The best shape of cluster for the t–J model on the honeycomb lattice at n = 2/3

Spin-½ electrons move on an infinite two-dimensional lattice with sites A and B in each cell, and the operators c are projected so that no site is doubly occupied. Each cell's bonds, with the far end's cell offset in brackets, are A–B, B–A(1,0), B–A(0,1). Each site has three bonds.

  H = Σ_bonds [−t T_ij + J(S_i·S_j − (1/4) n_i n_j)],

with T_ij = Σ_σ (c†_iσ c_jσ + h.c.), n_i = n_i↑ + n_i↓ and S_i the spin at i. Here t = 1 and J = 1.5. There are n = 2/3 electrons per site, or 4/3 per cell, and e is the ground-state energy per site.

Which of these clusters of six sites gives the highest lower bound on e? Sites are named by position, so B10 is site B of cell (1,0).
  (a) A00 B00 A01 B01 B10 A11
  (b) A00 B00 A01 B01 A10 A11
  (c) A00 B00 A01 B01 A10 B10
  (d) A01 B01 A02 B10 A11 B11
  (e) B00 A01 B01 A10 B10 A11

Bounds are rounded outwards (lower ones down, upper ones up), and a tiny safety margin can shift even round values. Gaps come from the printed numbers.

Averaging a ground state over the lattice's symmetries keeps its energy and gives equivalent terms equal means. All sites are equivalent. So if a cluster operator h has the same total coefficient, for each type of term, as one cell of H − μ Σ n_i, then 2e − (4/3)μ = ⟨h⟩, which is at least the lowest level λ of h over all sectors of particle number and Sᶻ. Each bound has its own best μ, and a cluster's means refer to a mixture of the lowest states of h with the right density. A cell has three bonds, so with the sites numbered as listed, equal weights are:
cluster | bonds | shape | weight of a bond | of a site
(a) | 12 23 34 46 56 | path | 3/5 | 1/3
(b) | 12 23 25 34 46 | tree | 3/5 | 1/3
(c) | 12 23 25 34 56 | tree | 3/5 | 1/3
(d) | 12 23 25 45 56 | tree | 3/5 | 1/3
(e) | 12 14 23 36 45 56 | 6-ring | 1/2 | 1/3

Upper bounds come from trial states. Uncorrelated sites, filled at random, have energy −0.25. A Fermi sea with one fixed spin direction on each site in a tripled cell (hardly any net spin, densities that differ by up to 0.63 on equivalent sites) gives e ≤ −0.8404. Separate strips holding 11/12 of the bonds, in matrix-product states of bond dimension 120, give e ≤ −1.1131. A gap is the distance from a lower bound to −1.1131, relative to the energy −0.25 + 1.1131 = 0.8631 gained over the uncorrelated sites.

Each bound is at its best μ. N lists the particle numbers in one optimal mixture, with uncertified probabilities.
cluster | equal weights | optimized weights | gap | N | seconds
(a) | −1.5689 | −1.5172 | 47% | 4 | 0.2
(b) | −1.5452 | −1.4141 | 35% | 3 (0.064), 4 (0.872), 5 (0.064) | 0.3
(c) | −1.4865 | −1.3994 | 33% | 4 | 0.2
(d) | −1.5226 | −1.3949 | 33% | 4 | 0.1
(e) | −1.4069 | −1.4069 | 34% | 4 | <0.1

Cluster (d) is best after optimization, while with equal weights (e) is best. More bonds do not settle it: (e) has 6, against 5 in (d). Reweighting helps (b) most, by 0.1311.

The weights of (a), at μ = −0.69, round to
  h = −0.56(T_12 + T_56)/2 − 1.43(T_23 + T_46)/2 − 1.01 T_34 + 0.74(S_1·S_2 + S_5·S_6)/2 + 2.27(S_2·S_3 + S_4·S_6)/2 + 1.49 S_3·S_4 − 0.37(n_1 n_2 + n_5 n_6)/2 − 0.365(n_2 n_3 + n_4 n_6)/2 − 0.39 n_3 n_4 + 0.07(n_1 + n_5)/2 + 0.46(n_2 + n_6)/2 + 0.85(n_3 + n_4)/2.
With 0, 1, 2, … electrons the lowest levels are about 0.00, −1.02, −1.73, −1.95, −2.114, −2.107, −1.85. The proved minimum gives e ≥ [−2.1144 − 0.69 × 4/3]/2 = −1.5172.

The weights of (c), at μ = −0.75, round to
  h = −0.61 T_12 − 1.81(T_23 + T_25)/2 − 0.58(T_34 + T_56)/2 + 0.89 S_1·S_2 + 2.67(S_2·S_3 + S_2·S_5)/2 + 0.94(S_3·S_4 + S_5·S_6)/2 − 0.17 n_1 n_2 − 0.63(n_2 n_3 + n_2 n_5)/2 − 0.325(n_3 n_4 + n_5 n_6)/2 − 0.05 n_1 + 0.58 n_2 + 0.61(n_3 + n_5)/2 + 0.36(n_4 + n_6)/2.
The levels are about 0.00, −1.06, −1.75, −1.786, −1.799, −1.791, −1.59. The proved minimum gives e ≥ [−1.7994 − 0.75 × 4/3]/2 = −1.3997. A separate certificate, not shown, has less rounded coefficients, and its own minimum over all particle numbers gives −1.3994.

For (d), at μ = −0.82, h is the sum over rows of the coefficient times the average of the operators.
operators | equal share | mean at equal shares (uncertified) | optimized coefficient, rounded
T_ij, total −3:
  T_12, T_23, T_45, T_56 | 4/5 | 0.58 | −2
  T_25 | 1/5 | 0.19 | −1
S_i·S_j, total 4.5:
  S_1·S_2, S_2·S_3, S_4·S_5, S_5·S_6 | 4/5 | −0.27 | 2.66
  S_2·S_5 | 1/5 | −0.09 | 1.84
n_i n_j, total −1.125:
  n_1 n_2, n_2 n_3, n_4 n_5, n_5 n_6 | 4/5 | 0.39 | −1.875
  n_2 n_5 | 1/5 | 0.57 | 0.75
n_i, total 1.64:
  n_1, n_3, n_4, n_6 | 2/3 | 0.62 | 1.23
  n_2, n_5 | 1/3 | 0.76 | 0.41
The levels are about 0.00, −1.14, −1.652, −1.688, −1.696, −1.57, −1.39. The proved minimum gives e ≥ [−1.6964 − 0.82 × 4/3]/2 ≥ −1.3949. Equal weights let ⟨T_12⟩ exceed ⟨T_25⟩ by 0.39, and the optimum brings both to about 0.54.

The gap 0.2818 of (d) splits among the terms of H by the difference of their uncertified means:
term | coefficient per site | mean in the bound | in the best trial state | part of the gap
T_ij | −1.5 | 0.536 | 0.385 | 0.227
S_i·S_j | 2.25 | −0.168 | −0.137 | 0.070
n_i n_j | −0.5625 | 0.379 | 0.406 | −0.015

Two shapes can share H, each adding its own λ. Pairing (d) with (e) gives −1.3795 and with (c) −1.3935, and pairing it with (a) or (b) gains nothing at this precision.

Result: −1.3795 ≤ e ≤ −1.1131, a gap of 31%. The lower bound comes from pairing (d) with (e), by a separate certificate that is not shown. The best mean-field energy found, −0.8404, is too high by 0.2727 to 0.5391.

With J tripled, the optimized bounds become (a) −3.2271, (b) −2.9931, (c) −3.0001, (d) −3.0001 and (e) −3.2271, so now (b) is best.